The one-dimensional exponential model of He₃³⁺

Three electrons on a continuous line repel by w(r) = exp(−r/2), in atomic units. Fixed nuclei of charges 2, 2 and 2 at x = −2.5, 0 and 2.5 attract each with v(x) = −2 exp(−|x + 2.5|/2) − 2 exp(−|x|/2) − 2 exp(−|x − 2.5|/2). E is the lowest doublet, and E′ the second doublet. Nuclear repulsion is not included.

Bounds, including those on v, orbital energies and Onsager's cost, are rounded outwards (lower ones down, upper ones up). Gaps and the percentage recovered come from the printed numbers.

Cutting the line at ±9 with Neumann conditions can only lower E, and v ≥ −0.107 outside. With one, two or three electrons out there, their repulsion dropped and the rest bounded as below, the energy is at least −4.634 − 0.107 = −4.741, −2.577 − 2 × 0.107 = −2.791 or −3 × 0.107 = −0.321. So a lower bound for |x| < 9 holds on the whole line, up to −4.741.

At the nuclei, v(0) = −2 exp(−1.25) − 2 − 2 exp(−1.25) = −3.146 and v(2.5) = −2 exp(−2.5) − 2 exp(−1.25) − 2 = −2.737. Inside the cuts, orbitals 1 to 5 have energies of at least −2.577, −2.184, −1.890, −1.329, −0.909. Dropping w gives E ≥ −2 × 2.577 − 2.184 = −7.338.

Onsager: w is positive definite, so the three electrons with countercharges 0.7, 1.1 and 0.7 at −2.5, 0 and 2.5 have energy ≥ 0, self-terms included. In place of their repulsion, v becomes −1.3 exp(−|x + 2.5|/2) − 0.9 exp(−|x|/2) − 1.3 exp(−|x − 2.5|/2), at a cost of ½(3 + 0.7² + 1.1² + 0.7²)w(0) + 1.54w(2.5) + 0.49w(5) ≤ 3.077. The new levels inside the cuts give E ≥ −2 × 1.394 − 1.187 − 3.077 = −7.052, recovering 25% of w's effect (about 1.16).

A preliminary trial state gives E ≤ −6.17. Bazley's inequality w ≥ P[P(w + c)⁻¹P]⁻¹P − c holds for any projection P and shift c > 0. If P keeps the orbital products with energy under the cutoff −6.17 + 3c, all others stay at or above −6.17, and a finite matrix gives the bound. Projected singly, the pairs in the orbitals (1,1,2), even or odd under exchange, would trade means for harmonic means:
pair | number | ⟨w⟩ | 1/⟨1/(w + 0.2)⟩ − 0.2
(1,1) even | 1 | 0.592 | 0.513
(1,2) odd | 1.5 | 0.421 − 0.113 ≈ 0.308 | 0.264
(1,2) even | 0.5 | 0.421 + 0.113 ≈ 0.534 | 0.455
First order is about −7.338 + 0.592 + 1.5 × 0.308 + 0.5 × 0.534 ≈ −6.017. The cutoff −5.57 keeps 18 doublets and gives −6.186. The best trial state's main configurations in the first eight orbitals have these uncertified weights.
orbitals | energy | in that matrix's lowest state | in the best trial state
(1,1,2) | −2 × 2.577 − 2.184 = −7.338 | 0.8033 | 0.7938
(1,2,3) | −2.577 − 2.184 − 1.890 = −6.651 | 0.1549 | 0.1606
(1,1,4) | −2 × 2.577 − 1.329 = −6.483 | 0.0356 | 0.0367
(2,3,3) | −2.184 − 2 × 1.890 = −5.964 | 0.0029 | 0.0033
(1,3,4) | −2.577 − 1.890 − 1.329 = −5.796 | 0.0020 | 0.0024
(1,2,5) | −2.577 − 2.184 − 0.909 = −5.670 | 0.0009 | 0.0010
(2,2,4) | −2 × 2.184 − 1.329 = −5.697 | 0.0004 | 0.0005
all others | – | under 0.0005 | 0.0017

Rayleigh–Ritz with walls at ±9 gives upper bounds, and gaps are relative to w's effect, 1.16.
c | cutoff | Neumann states | lower | upper | gap | time
0.2 | −5.57 | 18 | −6.186 | −6.174 | 1.0% | 0.098 s
0.5 | −4.67 | 50 | −6.1811 | −6.1776 | 0.30% | 0.12 s
1 | −3.17 | 171 | −6.1796 | −6.1783 | 0.11% | 0.19 s
2 | −0.17 | 795 | −6.17888 | −6.17853 | 0.030% | 1.0 s
So −6.17888 ≤ E ≤ −6.17853. The trial state has ⟨Σw⟩ ≈ 1.00 and largest natural occupations 1.921, 0.999, 0.077, 0.003, with 0.885, 1.230 and 0.885 electrons nearest to x = −2.5, 0 and 2.5.

The same method encloses the other state.
state | bound without w (inside the cuts) | main orbitals and weight | lower | upper | minus E
second doublet | −7.044 | (1,2,2), 55% | −5.99507 | −5.99480 | [0.18346, 0.18408]

Moving the three nuclei gives:
spacings | nuclear repulsion | that plus E | E′ − E
1.5, 1.5 | 8w(1.5) + 4w(3) = 4.6715 | [−3.06761, −3.06686] | [0.47966, 0.48109]
2, 2 | 8w(2) + 4w(4) = 3.4844 | [−3.40772, −3.40720] | [0.30478, 0.30612]
2.5, 2.5 | 8w(2.5) + 4w(5) = 2.620378 | [−3.55851, −3.55815] | [0.18346, 0.18408]
3, 3 | 8w(3) + 4w(6) = 1.9842 | [−3.62593, −3.62557] | [0.09904, 0.09965]
4, 4 | 8w(4) + 4w(8) = 1.1559 | [−3.70591, −3.70579] | [0.01685, 0.01707]
The total falls at each step outwards.